Nine strictly correlated electrons in an exponential dot

In the continuous plane, nine electrons have a density ρ ∝ exp(−2r). Pairs at distance d repel with w = exp(−d/5)/d. V is the least mean repulsion of any plan, a joint distribution of the 9 positions with density ρ.

Bounds on V are rounded outwards (lower ones down, upper ones up), and percentages come from the printed numbers unless stated otherwise.

A first bound uses only ∫r²ρ = 9·1.5 = 13.5. As Σ_{i<j} d² = 9Σ|r_i|² − |Σr_i|², the mean d² of the 36 pairs is at most (1/4)·13.5 = 3.375, and since w is falling and convex in d², V is at least 36 times w at that d²: V ≥ 13.5.

Upper bounds. The mean number N(r) within r is 1, 2, … at r = 0.283, 0.443, 0.594, 0.753, 0.931, 1.14, 1.43, 1.88. Cut ρ into 1800 thin annuli of equal weight, deal them into 200 equally likely configurations, optimize each one's angles and rotate it at random. Placing electrons at N(r) = t, 1 + t, 2 + t, … for 0 < t < 1 gives V ≤ 23.290, the zigzag t, 2 − t, 2 + t, 4 − t, 4 + t, … gives 23.119, and annealing the deal gives 23.082 (10 s).

Lower bounds. Suppose w ≥ g = u(r) + u(r′) + Σ_{l≤L} K_l(r, r′) cos lθ at all radii and mutual angles θ, where each kernel K_l is positive semidefinite. Summed over all pairs and self-pairs, its term is a sum of squared multipole moments, which average at least those of ρ (zero for l > 0). So V ≥ 8∫ρu + ½∬ρρK₀ − ½Σ∫ρK_l(r, r). A semidefinite program finds g in 18 radial splines, and interval arithmetic checks it everywhere, lowering it slightly where needed. Gaps to the best plan are relative to its repulsion:
L | unknowns | V ≥ | gap | time | g at r = r′ = 0.84
0 | 171 | 16.859 | 27% | 3 s | 0.425
1 | 342 | 21.588 | 6.5% | 4 s | 0.653 + 0.304 cos θ
2 | 513 | 22.772 | 1.3% | 6 s | 0.778 + 0.475 cos θ + 0.122 cos 2θ
3 | 684 | 23.033 | 0.21% | 8 s | 0.847 + 0.579 cos θ + 0.192 cos 2θ + 0.049 cos 3θ
4 | 855 | 23.041 | 0.18% | 9 s | 0.863 + 0.603 cos θ + 0.211 cos 2θ + 0.062 cos 3θ + 0.008 cos 4θ
6 | 1197 | 23.045 | 0.16% | 12 s | 0.861 + 0.601 cos θ + 0.209 cos 2θ + 0.061 cos 3θ + 0.007 cos 4θ + 0.001 cos 5θ
8 | 1539 | 23.049 | 0.14% | 18 s | 0.860 + 0.599 cos θ + 0.205 cos 2θ + 0.061 cos 3θ + 0.006 cos 4θ + 0.001 cos 5θ + 0.002 cos 7θ
12 | 2223 | no gain | 0.14% | 40 s | 0.860 + 0.599 cos θ + 0.205 cos 2θ + 0.061 cos 3θ + 0.006 cos 4θ + 0.001 cos 5θ + 0.002 cos 7θ
Terms of g under 0.0005 in size are left out.

So 23.049 ≤ V ≤ 23.082. What follows is uncertified. In the best plan, multipole fluctuations account for 6% of the unrounded gap (l = 0), 17% (l = 1), 8% (l = 2), 6% (l = 3) and 5% (l = 4). The rest is any other l, w − g on the plan's pairs, and discretization.

The bound's derivative approximates the Kantorovich potential v = δV/δρ; a trap −v would balance the repulsion. The last three columns are averages over the best plan, for an electron at r and for the count within r:
r | N(r) | ρ | v − v(2.9) | outward force | distance to nearest neighbour | count's variance
0.11 | 0.19 | 4.6 | 8.17 | 2.1 | 0.55 | 0.15
0.21 | 0.60 | 3.8 | 7.85 | 3.7 | 0.53 | 0.24
0.36 | 1.47 | 2.8 | 7.14 | 5.2 | 0.54 | 0.28
0.49 | 2.31 | 2.2 | 6.42 | 5.6 | 0.57 | 0.43
0.63 | 3.23 | 1.6 | 5.63 | 5.5 | 0.62 | 0.26
0.76 | 4.04 | 1.3 | 4.93 | 5.2 | 0.66 | 0.53
0.92 | 4.94 | 0.91 | 4.15 | 4.7 | 0.75 | 0.28
1.1 | 5.81 | 0.63 | 3.39 | 3.9 | 0.86 | 0.27
1.3 | 6.59 | 0.43 | 2.68 | 3.2 | 0.98 | 0.49
1.6 | 7.46 | 0.23 | 1.85 | 2.4 | 1.2 | 0.30
2.2 | 8.40 | 0.070 | 0.747 | 1.4 | 1.7 | 0.24
2.9 | 8.81 | 0.017 | 0 | 0.80 | 2.3 | 0.15

How closely the rounded series for g follow w at r = r′ = 0.84 (rounded and not yet lowered, they can slightly exceed it):
θ | w | L = 1 | L = 2 | L = 4 | L = 12
15° | 4.365 | 0.947 | 1.342 | 1.676 | 1.662
30° | 2.108 | 0.916 | 1.250 | 1.487 | 1.476
45° | 1.368 | 0.868 | 1.114 | 1.238 | 1.235
60° | 1.006 | 0.805 | 0.955 | 0.993 | 0.995
75° | 0.797 | 0.732 | 0.795 | 0.796 | 0.796
90° | 0.664 | 0.653 | 0.656 | 0.660 | 0.661
105° | 0.575 | 0.574 | 0.549 | 0.572 | 0.575
120° | 0.514 | 0.501 | 0.480 | 0.514 | 0.515
150° | 0.445 | 0.390 | 0.428 | 0.442 | 0.443
180° | 0.425 | 0.349 | 0.425 | 0.417 | 0.408

Each program's dual is a relaxed pair distribution. In any plan 9 + 2⟨Σ_{i<j} cos lθ⟩ is a mean square, but these distributions need to keep it nonnegative only for l ≤ L:
l | L = 1 | L = 2 | L = 4 | L = 12 | plan
1 | 0.2 | 0.3 | 0.4 | 0.4 | 0.5
2 | −54 | 1.4 | 0.5 | 0.4 | 0.5
3 | 28 | −41 | 5 | 5 | 5
4 | 59 | 38 | 5 | 2.8 | 2.1
5 | −19 | 6 | 18 | 19 | 14
6 | −22 | 36 | 16 | 15 | 11

Some of the plan's configurations, as radii and angles from the outermost, with their repulsion before rounding:
1.8 at 0°, 1.7 at 101°, 1.4 at 268°, 1.3 at 186°, 0.70 at 48°, 0.62 at 322°, 0.55 at 134°, 0.47 at 230°, 0.080 at 31°: repulsion 23.3
2.2 at 0°, 1.7 at 109°, 1.3 at 267°, 1.1 at 190°, 0.78 at 50°, 0.68 at 327°, 0.51 at 134°, 0.40 at 236°, 0.14 at 28°: repulsion 23.2
2.5 at 0°, 1.6 at 113°, 1.3 at 263°, 1.0 at 189°, 0.83 at 49°, 0.74 at 326°, 0.46 at 131°, 0.37 at 239°, 0.19 at 19°: repulsion 23.1
2.6 at 0°, 1.7 at 127°, 1.1 at 272°, 0.97 at 200°, 0.92 at 59°, 0.73 at 336°, 0.49 at 138°, 0.31 at 248°, 0.23 at 37°: repulsion 23.0
4.4 at 0°, 1.2 at 133°, 1.1 at 235°, 1.1 at 63°, 1.1 at 304°, 0.60 at 4°, 0.55 at 183°, 0.29 at 92°, 0.27 at 275°: repulsion 22.6